A sum of squares for the Ising model in a tilted field on an infinite chain

Each site has a spin ½ with Pauli matrices X, Y, Z, and a string is a product of these. H is the sum of h over all shifts of the site numbers. Enclose the ground-state energy per site, e₀, for
  (a) h = 4Z₁Z₂ − 5X₁ − 2Z₁
  (b) h = Z₁Z₂ − 2X₁ − Z₁

Bounds are rounded outwards (lower ones down, upper ones up). Unless stated otherwise, percentages come from the rounded numbers as printed.

(a) Giving each term its own lowest eigenvalue, e₀ ≥ −11. The aim is to write the energy as a constant plus squares A†A, whose means cannot be negative. H is unchanged by shifts. Average the ground state over them, and write ≃ between operators that then have equal means. In A†A, two strings with real coefficients leave a cross term only if they commute, and a relative factor i reverses that. Take
  A₁ = 3 − 3X₁ − Z₁ + X₂ − iZ₂Y₃ − 2Z₁Z₃
    A₁†A₁ = 25 − 18X₁ − 6Z₁ + 6X₂ − 12Z₁Z₃ − 6X₁X₂ − 2Z₁X₂ + 4Z₃ − 2Y₂Y₃ − 4Z₁X₂Z₃ + 4Z₁Z₂X₃ ≃ 25 − 12X₁ − 2Z₁ − 12Z₁Z₃ − 6X₁X₂ − 2Z₁X₂ − 2Y₁Y₂ − 4Z₁X₂Z₃ + 4Z₁Z₂X₃
  A₂ = 6 + 10Z₂Z₃ − 2X₂ − 2Z₃ + iZ₁Y₂ − 6iY₂Z₃ − iZ₂Y₃ + 3Z₁Z₃
    A₂†A₂ = 191 + 96Z₂Z₃ − 144X₂ − 24Z₃ + 24Z₁Z₃ − 40Z₂ + 8Z₁X₂Z₃ − 20X₃ + 64Z₁Z₂ + 8X₂Z₃ + 4Y₂Y₃ + 4Z₂X₃ − 12Z₁ + 12X₂X₃ − 6Z₁Z₂X₃ ≃ 191 + 160Z₁Z₂ − 164X₁ − 76Z₁ + 24Z₁Z₃ + 8Z₁X₂Z₃ + 8X₁Z₂ + 4Y₁Y₂ + 4Z₁X₂ + 12X₁X₂ − 6Z₁Z₂X₃
Let W = 2A₁†A₁ + A₂†A₂, and compare it with the energy term by term:
operator | coefficient in W | in 40h
Z₁Z₂ | 160 | 160
X₁ | 2·(−12) − 164 = −188 | −200
Z₁ | 2·(−2) − 76 = −80 | −80
Z₁Z₃ | 2·(−12) + 24 = 0 | 0
X₁X₂ | 2·(−6) + 12 = 0 | 0
Z₁X₂ | 2·(−2) + 4 = 0 | 0
Y₁Y₂ | 2·(−2) + 4 = 0 | 0
Z₁X₂Z₃ | 2·(−4) + 8 = 0 | 0
Z₁Z₂X₃ | 2·4 − 6 = 2 | 0
X₁Z₂ | 8 | 0
1 | 2·25 + 191 = 241 | 0
So 40h ≃ W − 241 − 12X₁ − 2Z₁Z₂X₃ − 8X₁Z₂. As ⟨W⟩ ≥ 0 and no string's mean exceeds 1 in size, e₀ ≥ (−241 − 12 − 2 − 8)/40 = −6.575.

For an upper bound, start from the state with X₁ = X₂ = 1, repeated every two sites. With c = cos θ and s = sin θ, U = exp(iθG/2) has U†PU = cP + i·sPG if P anticommutes with G. Apply U, with all its repeats, in turn for
  G = Z₂Y₃, c₁ = 12/13, s₁ = −5/13
  G = Y₁Z₂, c₂ = 24/25, s₂ = −7/25
  G = Y₂, c₃ = 24/25, s₃ = 7/25
Only products of the fixed strings have nonzero means in the starting state, so ⟨Z₁Z₂⟩ = c₁s₂c₃ = −2016/8125, ⟨X₁⟩ = c₁c₂ = 288/325, ⟨Z₁⟩ = 0, ⟨Z₂Z₃⟩ = s₁c₂c₃ = −576/1625, ⟨X₂⟩ = c₁c₂c₃ = 6912/8125, ⟨Z₂⟩ = c₁c₂s₃ = 2016/8125. The terms of h and of its shift by 1 give e₀ ≤ [4·(−2016/8125) − 5·(288/325) + 4·(−576/1625) − 5·(6912/8125) − 2·(2016/8125)]/2 ≤ −5.7954.

Hence −6.575 ≤ e₀ ≤ −5.7954, a gap of 13% of the trial energy's depth below the spectrum's mean (at 0). A ring of 12 sites gives −5.940 (uncertified). Of the unrounded lower bound's slack in that ring, in shares rounded to add up, the squares in turn hold 35%, 19%, and the leftover terms 46%.

(b) Term by term, e₀ ≥ −4. Average as before. Take
  A₁ = 5 − 5X₃ − 2Z₁Z₃
    A₁² = 54 − 50X₃ − 20Z₁Z₃ ≃ 54 − 50X₁ − 20Z₁Z₃
  A₂ = 1 + 6Z₁Z₂ − 2Z₁ − 5iZ₁Y₂ + 2Z₁Z₃
    A₂†A₂ = 70 + 12Z₁Z₂ − 4Z₁ + 4Z₁Z₃ − 24Z₂ − 60X₂ + 24Z₂Z₃ − 8Z₃ ≃ 70 + 36Z₁Z₂ − 36Z₁ + 4Z₁Z₃ − 60X₁
Let W = A₁² + 5A₂†A₂:
operator | in W | in 180h
Z₁Z₂ | 5·36 = 180 | 180
X₁ | −50 + 5·(−60) = −350 | −360
Z₁ | 5·(−36) = −180 | −180
Z₁Z₃ | −20 + 5·4 = 0 | 0
1 | 54 + 5·70 = 404 | 0
So 180h ≃ W − 404 − 10X₁. Thus e₀ ≥ (−404 − 10)/180 = −23/10 = −2.3.

For an upper bound, start from the state with X₁ = X₂ = 1, repeated every two sites. Apply U, with all its repeats, in turn for
  G = Y₂, c₁ = 15/17, s₁ = 8/17
  G = Y₂Z₃, c₂ = 40/41, s₂ = −9/41
  G = Z₁Y₂, c₃ = 40/41, s₃ = −9/41
Then ⟨Z₁Z₂⟩ = c₁c₂s₃ = −5400/28577, ⟨X₁⟩ = c₂c₃ = 1600/1681, ⟨Z₁⟩ = 0, ⟨Z₂Z₃⟩ = c₁s₂c₃ = −5400/28577, ⟨X₂⟩ = c₁c₂c₃ = 24000/28577, ⟨Z₂⟩ = s₁c₂c₃ = 12800/28577. The terms of h and of its shift by 1 give e₀ ≤ [−5400/28577 − 2·(1600/1681) − 5400/28577 − 2·(24000/28577) − 12800/28577]/2 ≤ −2.2045.

Hence −2.3 ≤ e₀ ≤ −2.2045, a gap of 4.3% of the trial energy's depth below the spectrum's mean (at 0). A ring of 12 sites gives −2.231. The squares hold 44%, 50%, and the leftover terms 6%.